Moment bounds for ions of spin 1/2 and 1 joined by a ligand at 90°

The cluster has five orbitals and seven electrons, with model parameters in eV:
- ion A: orbital d₁ at ε = 1; U = 3
- ligand L: orbitals x and y at ε = −8; U = 4, J = 0.8
- ion B: orbitals d₁ and d₂ at ε = −1; U = 3, J = 0.5
Each atom has Σ εᵢnᵢ + U Σ nᵢ↑nᵢ↓, plus Kanamori's (U − 5J/2)nᵢnⱼ − 2J Sᵢ·Sⱼ + J(c†ᵢ↑c†ᵢ↓cⱼ↓cⱼ↑ + h.c.) for each pair of its orbitals. The hopping −t Σσ (c†ᵢσ cⱼσ + h.c.) has t = 0.85 for A(d₁)–L(x), A(d₁)–L(y) and B(d₁)–L(y); t = −0.85 for B(d₁)–L(x).

E(S) is this finite model's lowest energy with total spin S, measured from −15.5 eV, the rounded minimum without hopping. Do high-degree operators on single atoms or bilinears between atoms give the better lower bound?

Bounds are rounded outwards (lower ones down, upper ones up). Gaps and percentages come from the printed numbers, and those marked ≤ are rounded up.

Writing n(s) for n electrons with spin s, the interacting atoms have these lowest energies at and near their fillings:
- A: 0(0) at 0; 1(1/2) at 1; 2(0) at 5
- L: 2(0) at −12.8; 2(1) at −14.4; 3(1/2) at −16; 4(0) at −16
- B: 1(1/2) at −1; 2(0) at 0.5; 2(1) at −0.5; 3(1/2) at 3.5

Without hopping, a lowest state has 1(1/2) on A, 4(0) on L and 2(1) on B, at 1 − 16 − 0.5. With it, numerical eigenvectors give E(1/2) ≤ −0.65636 and E(3/2) ≤ −0.66006. For certified lower bounds we minimize ⟨H⟩ over symmetric moments that make ⟨X†Y⟩ positive semidefinite for X and Y in one list for the whole cluster, in a state annihilated by Σnᵢ − 7, by the total Sᶻ − S and S⁺, and by operators that lead to an impossible sector. The list always has 1, c, c† and the bilinears within each atom.

One route adds the bilinears between atoms, which gives the D, Q and G conditions. The other makes each interacting atom's density matrix positive, and adds the spin-½ parts of its cubic operators c†cc and quintic ones c†c†ccc, with adjoints, in which just one orbital, a hopping one, appears an odd number of times. For example, with L's orbitals numbered in order, the commutator of c₁↑ with that atom's energy is −8c₁↑ + 4n₁↓c₁↑ + 1.6n₂↑c₁↑ + 2.4n₂↓c₁↑ − 0.8S⁻₂c₁↓ + 0.8c†₁↓c₂↓c₂↑. Spin dressing adds Sᶻc↑ + S⁻c↓, with an ion's spin and another atom's hopping electron.

constraints | moments for each S | seconds | E(1/2) ≥ | E(3/2) ≥ | gap/|E(1/2)|
atomic density matrices | 127, 127 | 0.1 | −0.7226 | −0.6670 | 10%
those + cubic | 277, 277 | 0.5 | −0.6966 | −0.66007 | 6.1%
those + cubic + quintic | 549, 549 | 1.5 | −0.6952 | −0.66007 | 5.9%
DQG | 273, 273 | 0.3 | −0.65638 | −0.66007 | ≤0.01%
DQG + atomic density matrices | 285, 285 | 0.4 | −0.65638 | −0.66007 | ≤0.01%
both routes | 645, 645 | 2.6 | −0.65637 | −0.66007 | ≤0.01%
both + spin dressing | 847, 847 | 3.8 | −0.65637 | −0.66007 | ≤0.01%

For the doublet, which hopping takes down to −0.656 eV, DQG ends within 0.02 meV, while the atomic route leaves 38.84 meV. The trial states put the doublet 3.7 meV above the quartet, and the table proves at least 3.69 meV. These are some uncertified optimal moments for S = 1/2, each rounded on its own, where a hop is Σσ (c†c + h.c.).

mean of | first row | with cubic | DQG | last row | trial state, symmetrized
electrons in A(d₁) | 1.000 | 1.024 | 1.068 | 1.068 | 1.068
electrons in L(x) | 1.910 | 1.919 | 1.932 | 1.932 | 1.932
electrons in L(y) | 1.909 | 1.919 | 1.932 | 1.932 | 1.932
electrons in B(d₁) | 1.000 | 1.044 | 1.068 | 1.068 | 1.068
electrons in B(d₂) | 1.181 | 1.094 | 1.000 | 1.000 | 1.000
spin squared on A | 0.750 | 0.732 | 0.699 | 0.699 | 0.699
spin squared on B | 1.774 | 1.829 | 1.915 | 1.915 | 1.915
hop A(d₁)–L(x) | 0.423 | 0.403 | 0.354 | 0.354 | 0.354
hop A(d₁)–L(y) | 0.427 | 0.403 | 0.354 | 0.354 | 0.354
hop L(x)–B(d₁) | −0.423 | −0.387 | −0.354 | −0.354 | −0.354
hop L(y)–B(d₁) | 0.427 | 0.387 | 0.354 | 0.354 | 0.354
spin product of A and B | −0.850 | −0.866 | −0.900 | −0.900 | −0.900

Scaling every hopping changes the comparison as follows, leaving out S = 3/2 (within 1 meV throughout).

S | factor | E(S) ≤ | with cubic | gap | DQG | gap
1/2 | 0.25 | −0.044841 | −0.04503 | 0.42% | −0.044842 | ≤0.01%
1/2 | 0.5 | −0.17580 | −0.1787 | 1.6% | −0.17581 | ≤0.01%
1/2 | 2 | −2.22139 | −2.517 | 13% | −2.22191 | 0.023%
1/2 | 4 | −8.19625 | −8.312 | 1.4% | −8.19637 | ≤0.01%